A Jastrow factor for the transverse-field Ising model on two triangles that share a side

Each site has a spin ½ with Pauli matrices X, Y, Z, and a string is a product of these. Enclose the lowest eigenvalue E₀ of
  (a) H = −3Z₁Z₂ − 3Z₁Z₃ − 3Z₂Z₃ − 3Z₂Z₄ − 3Z₃Z₄ − X₁ − X₂ − X₃ − X₄
  (b) H = −2Z₁Z₂ − 2Z₁Z₃ − 3Z₂Z₃ − 2Z₂Z₄ − 2Z₃Z₄ − X₁ − 2X₂ − 2X₃ − 2X₄
  (c) H = −3Z₁Z₂ − 2Z₁Z₃ − 3Z₂Z₃ − 3Z₂Z₄ − 2Z₃Z₄ − 2X₁ − 2X₂ − 3X₃ − 2X₄

Bounds are rounded outwards (lower ones down, upper ones up). Percentages come from the rounded numbers as printed.

(a) Call a bond broken if its ZZ term is positive, and let ψ be the product of a factor x for each broken bond. No off-diagonal element of H is positive, so the least value of Hψ/ψ is a lower bound (Barta). Flipping a spin multiplies ψ by x for each of its bonds that breaks, and by 1/x for each that heals. Divide the size of each ZZ coupling into shares for its first and second site. Then Hψ/ψ is a sum over sites of a field term, the coefficient of X times those factors, and a bond term, the shares of the broken bonds minus those of the others. Each site can be minimized separately. Take
bond | x | shares of its two sites
1–2 | 2/5 | 7/4, 5/4
1–3 | 2/5 | 7/4, 5/4
2–3 | 4/5 | 3/2, 3/2
2–4 | 2/5 | 5/4, 7/4
3–4 | 2/5 | 5/4, 7/4
Each line names a site's bonds, and gives its field term plus its bond term for every pattern, in binary order with 1 for broken (00, 01, 10, 11 for two bonds):
  sites 1 (1–2, 1–3) and 4 (2–4, 3–4), x = (2/5, 2/5), shares (7/4, 7/4): −4/25 − 7/2, −1, −1, −25/4 + 7/2; least −183/50
  sites 2 (1–2, 2–3, 2–4) and 3 (1–3, 2–3, 3–4), x = (2/5, 4/5, 2/5), shares (5/4, 3/2, 5/4): −16/125 − 4, −4/5 − 3/2, −1/5 − 1, −5/4 + 3/2, −4/5 − 3/2, −5 + 1, −5/4 + 3/2, −125/16 + 4; least −516/125
So E₀ ≥ −183/50 − 516/125 − 516/125 − 183/50 = −15.576.

For an upper bound, take the uniform mixture with Z₁Z₂ = Z₁Z₃ = Z₃Z₄ = 1. Only products of the fixed strings have nonzero means, so ⟨Z₂Z₃⟩ = ⟨Z₂Z₄⟩ = 1, ⟨X₁⟩ = ⟨X₂⟩ = ⟨X₃⟩ = ⟨X₄⟩ = 0. This gives ⟨H⟩ = −3 − 3 − 3 − 3 − 3 = −15.

Hence −15.576 ≤ E₀ ≤ −15, a gap of 3.8% of the trial energy's depth below the spectrum's mean (at 0). Numerically (uncertified) E₀ ≈ −15.2838, so the lower bound has 51% of the slack.

(b) Take
bond | x | shares of its two sites
1–2 | 3/5 | 3/4, 5/4
1–3 | 3/5 | 1/2, 3/2
2–3 | 4/5 | 3/2, 3/2
2–4 | 3/5 | 3/4, 5/4
3–4 | 3/5 | 3/4, 5/4
The site terms are
  site 1 (1–2, 1–3), x = (3/5, 3/5), shares (3/4, 1/2): −9/25 − 5/4, −1 − 1/4, −1 + 1/4, −25/9 + 5/4; least −161/100
  site 2 (1–2, 2–3, 2–4), x = (3/5, 4/5, 3/5), shares (5/4, 3/2, 3/4): −72/125 − 7/2, −8/5 − 2, −9/10 − 1/2, −5/2 + 1, −8/5 − 1, −40/9 + 1/2, −5/2 + 2, −125/18 + 7/2; least −1019/250
  site 3 (1–3, 2–3, 3–4), x = (3/5, 4/5, 3/5), shares (3/2, 3/2, 3/4): −72/125 − 15/4, −8/5 − 9/4, −9/10 − 3/4, −5/2 + 3/4, −8/5 − 3/4, −40/9 + 3/4, −5/2 + 9/4, −125/18 + 15/4; least −2163/500
  site 4 (2–4, 3–4), x = (3/5, 3/5), shares (5/4, 5/4): −18/25 − 5/2, −2, −2, −50/9 + 5/2; least −161/50
So E₀ ≥ −161/100 − 1019/250 − 2163/500 − 161/50 = −13.232.

For an upper bound, take these blocks side by side (unnormalized, with Z = 1 on ↑):
  |↑⟩ + 7|↓⟩ on site 1, with ⟨X₁⟩ = 7/25, ⟨Z₁⟩ = −24/25
  |↑↓⟩ + |↓↑⟩ + 7|↓↓⟩ on sites 2 and 3, with ⟨X₂⟩ = ⟨X₃⟩ = 14/51, ⟨Z₂⟩ = ⟨Z₃⟩ = −49/51, ⟨Z₂Z₃⟩ = 47/51
  |↑⟩ + 4|↓⟩ on site 4, with ⟨X₄⟩ = 8/17, ⟨Z₄⟩ = −15/17
A term's mean is the product of its parts' means in the blocks. This gives ⟨H⟩ = −2·(−24/25)·(−49/51) − 2·(−24/25)·(−49/51) − 3·(47/51) − 2·(−49/51)·(−15/17) − 2·(−49/51)·(−15/17) − 7/25 − 2·(14/51) − 2·(14/51) − 2·(8/17) ≤ −12.1643.

Hence −13.232 ≤ E₀ ≤ −12.1643, a gap of 8.8% of the trial energy's depth below the spectrum's mean (at 0). Numerically E₀ ≈ −12.3035, so the lower bound has 87% of the slack.

(c) Take
bond | x | shares of its two sites
1–2 | 3/5 | 2, 1
1–3 | 3/5 | 1/2, 3/2
2–3 | 4/5 | 5/4, 7/4
2–4 | 3/5 | 1, 2
3–4 | 3/5 | 3/2, 1/2
The site terms are
  sites 1 (1–2, 1–3) and 4 (2–4, 3–4), x = (3/5, 3/5), shares (2, 1/2): −18/25 − 5/2, −2 − 3/2, −2 + 3/2, −50/9 + 5/2; least −7/2
  site 2 (1–2, 2–3, 2–4), x = (3/5, 4/5, 3/5), shares (1, 5/4, 1): −72/125 − 13/4, −8/5 − 5/4, −9/10 − 3/4, −5/2 + 5/4, −8/5 − 5/4, −40/9 + 3/4, −5/2 + 5/4, −125/18 + 13/4; least −1913/500
  site 3 (1–3, 2–3, 3–4), x = (3/5, 4/5, 3/5), shares (3/2, 7/4, 3/2): −108/125 − 19/4, −12/5 − 7/4, −27/20 − 5/4, −15/4 + 7/4, −12/5 − 7/4, −20/3 + 5/4, −15/4 + 7/4, −125/12 + 19/4; least −17/3
So E₀ ≥ −7/2 − 1913/500 − 17/3 − 7/2 ≥ −16.4927.

For an upper bound, take these blocks side by side:
  5|↑⟩ + |↓⟩ on site 1, with ⟨X₁⟩ = 5/13, ⟨Z₁⟩ = 12/13
  7|↑⟩ + |↓⟩ on site 2, with ⟨X₂⟩ = 7/25, ⟨Z₂⟩ = 24/25
  5|↑⟩ + |↓⟩ on site 3, with ⟨X₃⟩ = 5/13, ⟨Z₃⟩ = 12/13
  5|↑⟩ + |↓⟩ on site 4, with ⟨X₄⟩ = 5/13, ⟨Z₄⟩ = 12/13
This gives ⟨H⟩ = −3·(12/13)·(24/25) − 2·(12/13)·(12/13) − 3·(24/25)·(12/13) − 3·(24/25)·(12/13) − 2·(12/13)·(12/13) − 2·(5/13) − 2·(7/25) − 3·(5/13) − 2·(5/13) ≤ −14.6359.

Hence −16.4927 ≤ E₀ ≤ −14.6359, a gap of 13% of the trial energy's depth below the spectrum's mean (at 0). Numerically E₀ ≈ −14.8487, so the lower bound has 89% of the slack.